A lower bound on the ³P energy of Co²¹⁺ from three moments of the distance between electrons

In Co²¹⁺, N = 6 electrons move around a fixed nucleus of charge Z = 27. In atomic units their nonrelativistic Hamiltonian is H = Σ h_i + Σ 1/r_ij, with h = −½∇² − Z/r and the second sum over the 15 pairs. We bound E, the lowest energy with total spin S = 1, orbital angular momentum L = 1 and even parity, in the continuum and not just in a basis set. H conserves those and the z components of S and L, so we fix them all. States and levels of H always mean those of this sector. Working is shown rounded, but the final bounds have been verified in interval arithmetic from the exact integrals. Bounds on E are rounded outwards, and the windows between them come from the printed numbers. Some other working uses unrounded values, so its last digits may not match, and a number printed as zero may only be small.

Shells and pairs
The levels of h are −Z²/2n², which is −364.5 for the K shell (1s) and −91.125 for the L shell (2s and 2p). Call everything orthogonal to them external, or X. There h ≥ −Z²/18 = −40.5. The lowest occupation of the shells is K²L⁴, with a one-electron energy of −(3/2)Z² = −1093.5. It has two ³P terms, from the configurations A = 1s² 2s² 2p² and B = 1s² 2p⁴.

The mean of any function of r₁₂ in a pair state is a combination of the direct and exchange radial integrals F^k and G^k of its k-th Legendre component. For Z = 1 these are:
integral | r₁₂ | 1/r₁₂ | 1/r₁₂²
F⁰(1s,1s) | 35/16 | 5/8 | 2/3
F⁰(1s,2s) | 1007/162 | 17/81 | 0.09007
G⁰(1s,2s) | −896/19683 | 16/729 | 512/10935
F⁰(1s,2p) | 2549/486 | 59/243 | 0.08833
G¹(1s,2p) | −896/2187 | 112/2187 | 256/3645
F⁰(2s,2s) | 2167/256 | 77/512 | 4/105
F⁰(2s,2p) | 2001/256 | 83/512 | 17/420
G¹(2s,2p) | −837/256 | 45/512 | 3/56
F⁰(2p,2p) | 1815/256 | 93/512 | 11/210
F²(2p,2p) | −165/256 | 45/512 | 2/21

They scale as 1/Z, Z and Z². Here are the pair states at Z = 27, with the mean number of pairs that the ³P terms have in each.
pair | number in A | number in B | integrals | ⟨r₁₂⟩ | ⟨1/r₁₂⟩ | ⟨1/r₁₂²⟩
1s² ¹S | 1 | 1 | F⁰ | 0.08102 | 16.88 | 486.0
1s2s ¹S | 1 | 0 | F⁰ + G⁰ | 0.2285 | 6.259 | 99.79
1s2s ³S | 3 | 0 | F⁰ − G⁰ | 0.2319 | 5.074 | 31.53
1s2p ¹P° | 1 | 2 | F⁰ + (1/3)G¹ | 0.1892 | 7.016 | 81.46
1s2p ³P° | 3 | 6 | F⁰ − (1/3)G¹ | 0.1993 | 6.095 | 47.33
2s² ¹S | 1 | 0 | F⁰ | 0.3135 | 4.061 | 27.77
2s2p ¹P° | 1 | 0 | F⁰ + (1/3)G¹ | 0.2491 | 5.168 | 42.52
2s2p ³P° | 3 | 0 | F⁰ − (1/3)G¹ | 0.3299 | 3.586 | 16.49
2p² ¹S | 0 | 1/3 | F⁰ + (2/5)F² | 0.2530 | 5.854 | 65.96
2p² ³P | 1 | 4 | F⁰ − (1/5)F² | 0.2674 | 4.430 | 24.30
2p² ¹D | 0 | 5/3 | F⁰ + (1/25)F² | 0.2616 | 4.999 | 40.96
The pairs 2s² ¹S and 2p² ¹S have the same symmetry. The element between them, −G¹(2s,2p)/√3, is 0.06991 for r₁₂, −1.370 for 1/r₁₂ and −22.55 for 1/r₁₂². That is all that connects A and B, with a factor √3/3.

The upper bound
Summed over the pairs, the repulsion is 16.88 + 6.259 + 3·5.074 + 7.016 + 3·6.095 + 4.061 + 5.168 + 3·3.586 + 4.430 = 88.1 in A, likewise 95.5 in B, and −0.8 between them. The lower eigenvalue of that matrix is 88.0, so the hydrogenic state has the energy −1005.5. With Z − q in place of Z in its orbitals, it has −(3/2)(Z² − q²) + 3.259(Z − q). That is least at q = 1.09, and gives E ≤ −1007.2. Hydrogenic orbitals with the separate charges 26.7 for 1s, 25.4 for 2s and 24.4 for 2p, made orthogonal in order of n, give E ≤ −1008.2 from A alone.

A first lower bound
Bazley's inequality says that 1/r₁₂ ≥ Π(Π r₁₂ Π)⁻¹Π for any projector Π on pair states. For each pair we may choose Π according to where the other electrons are, since that commutes with everything that acts on the pair. Take Π to project on the KK, KL or LL pair states, whichever makes the number of K electrons 2. The resulting Hamiltonian conserves the occupation of the shells. With two K electrons, each pair within the K and L shells keeps a repulsion of 1/⟨r₁₂⟩. The exception is 2s² ¹S with 2p² ¹S, whose 2 × 2 matrix has to be inverted. That gives them 3.399 and 4.211, with −0.9392 between them. All other pairs keep nothing.

In K²L⁴ the repulsion kept is 12.34 + 4.376 + 3·4.312 + 5.286 + 3·5.017 + 3.399 + 4.014 + 3·3.032 + 3.740 = 70.2 in A, likewise 75.8 in B, and −0.5 between them. The lower eigenvalue of that matrix is 70.2, which gives an energy of −1023.3. In K²L³X, the K and L electrons must have spin 1/2 or 3/2. Of such terms, 1s² 2s² 2p with 1s² 2p³ ²P° keeps the least repulsion, 12.34 + 4.376 + 3·4.312 + (1/2)·5.286 + (3/2)·5.017 + 3.399 + (1/2)·4.014 + (3/2)·3.032 = 49.8 in 1s² 2s² 2p, likewise 54.5 in 1s² 2p³, and −0.8 between them. The lower eigenvalue of that matrix is 49.7. In the same way, each other occupation that occurs in the sector has a floor under its energy.
occupation | one-electron energy ≥ | lowest term | repulsion kept | floor
K²L³X | −1042.9 | 1s² 2s² 2p with 1s² 2p³ ²P° | 49.7 | −993.2
K²L²X² | −992.2 | 1s² 2s² with 1s² 2p² ¹S | 32.8 | −959.4
KL⁵ | −820.1 | – | 0 | −820.1
KL⁴X | −769.5 | – | 0 | −769.5
KL³X² | −718.9 | – | 0 | −718.9
L⁶ | −546.8 | – | 0 | −546.8
L⁵X | −496.1 | – | 0 | −496.1
L⁴X² | −445.5 | – | 0 | −445.5
Of the remaining occupations that symmetry doesn't rule out, K²LX³ has the lowest floor, −920.6.
Every floor is higher, so E ≥ −1023.4.

Spending the spare energy
The other occupations have energy to spare, and we can trade it for more repulsion in the lowest one. Write V = 1/r₁₂, W = Π(Π r₁₂ Π)⁻¹Π and Q = 1 − Π. Bazley's inequality loses Δ = ΠVΠ − W. For any operator Y, expanding (1 − r₁₂Y)†V(1 − r₁₂Y) ≥ 0 gives V ≥ Y + Y† − Y†r₁₂Y. With Y = (1 − τ)W + τVΠ, that is V ≥ ΠVΠ − (1 − τ)²Δ + τ(QVΠ + ΠVQ). The last term takes the pair out of Π, and we remove it by completing a square with any κ > 0:
V ≥ ΠVΠ − (1 − τ)²Δ − τ²σ²/κ − κQ, where σ² = ΠV²Π − (ΠVΠ)².
The best τ is Δκ/(Δκ + σ²), which recovers τΔ. In return, a pair that is outside Π now attracts with strength κ. We use this only where the other electrons' shells are those of K²L⁴ less a pair in Π, with its own κ and τ for KK, KL and LL pairs, and keep Bazley's inequality elsewhere.

For example, 1s2p ³P° has Δ = 6.095 − 1/0.1993 = 1.08 and σ² = 47.33 − 6.095² = 10.2. For small κ a class of pairs recovers about κΔ²/σ². Summed over the pairs:
pairs | Δ | σ² | Δ²/σ² in A
KK | 4.53 | 201 | 0.10
KL | 9.13 in A, 9.93 in B | 141 in A, 126 in B | 0.59
LL | 4.17 in A, 5.27 in B, −0.249 between | 40.8 in A, 55.3 in B, −5.18 between | 0.43

Each other occupation pays for every pair whose removal leaves the same shells as removing a pair from K²L⁴. Its spare energy, the height of its floor above −1023.3, has to cover both that payment and the gain in the bound.
occupation | spare energy | payment
K²L³X | 30.1 | 2κ_KL + 3κ_LL
K²L²X² | 63.9 | κ_LL
KL⁵ | 203.2 | 5κ_KK + 10κ_KL
KL⁴X | 253.8 | κ_KK + 4κ_KL
KL³X² | 304.4 | κ_KL
L⁶ | 476.6 | 15κ_KK
L⁵X | 527.2 | 5κ_KK
L⁴X² | 577.8 | κ_KK

The occupation with the least to spare for each payment is K²L³X. A unit of its spare energy buys at first 0.59/2 = 0.30 from KL pairs or 0.43/3 = 0.14 from LL pairs. It pays nothing for KK pairs, so only the other occupations limit κ_KK. We optimize the prices in several forms, to two digits, and note which occupation has the least left over.
form | κ_KK | κ_KL | κ_LL | least left over | gain
all equal | 5.1 | 5.1 | 5.1 | K²L³X | 4.2
only KK pairs | 31 | 0 | 0 | L⁶ | 1.9
only KK and KL pairs | 15 | 12 | 0 | K²L³X | 5.1
only KK and LL pairs | 31 | 0 | 8.7 | K²L³X | 3.8
all free | 23 | 8 | 2.8 | K²L³X | 5.6

The proof
KK pairs: σ²/κ is 201/23 = 8.75, so take τ = 0.34 ≈ 4.53/(4.53 + 8.75). The loss is 0.66²·4.53 + 0.34²·8.75 = 2.99.
KL pairs: σ²/κ is 141/8 = 17.6, so take τ = 0.34 ≈ 9.13/(9.13 + 17.6). The loss is 0.66²·9.13 + 0.34²·17.6 = 6.01 in A, 6.14 in B.
LL pairs: σ²/κ is 40.8/2.8 = 14.6, so take τ = 0.22 ≈ 4.17/(4.17 + 14.6). The loss is 0.78²·4.17 + 0.22²·14.6 = 3.24 in A, 4.16 in B, −0.241 between.
So K²L⁴ keeps a repulsion of 75.8 in A, 82.2 in B and −0.6 between them, with the lower eigenvalue 75.8, for an energy of −1017.7. After paying, the lowest other floors are −993.2 − 2·8 − 3·2.8 = −1017.6 for K²L³X, −820.1 − 5·23 − 10·8 = −1015.1 for KL⁵ and −959.4 − 2.8 = −962.2 for K²L²X².

Result
−1017.8 ≤ E ≤ −1008.2. The window of 9.6 is 11% of the hydrogenic state's repulsion, where Bazley's inequality alone left 15.2.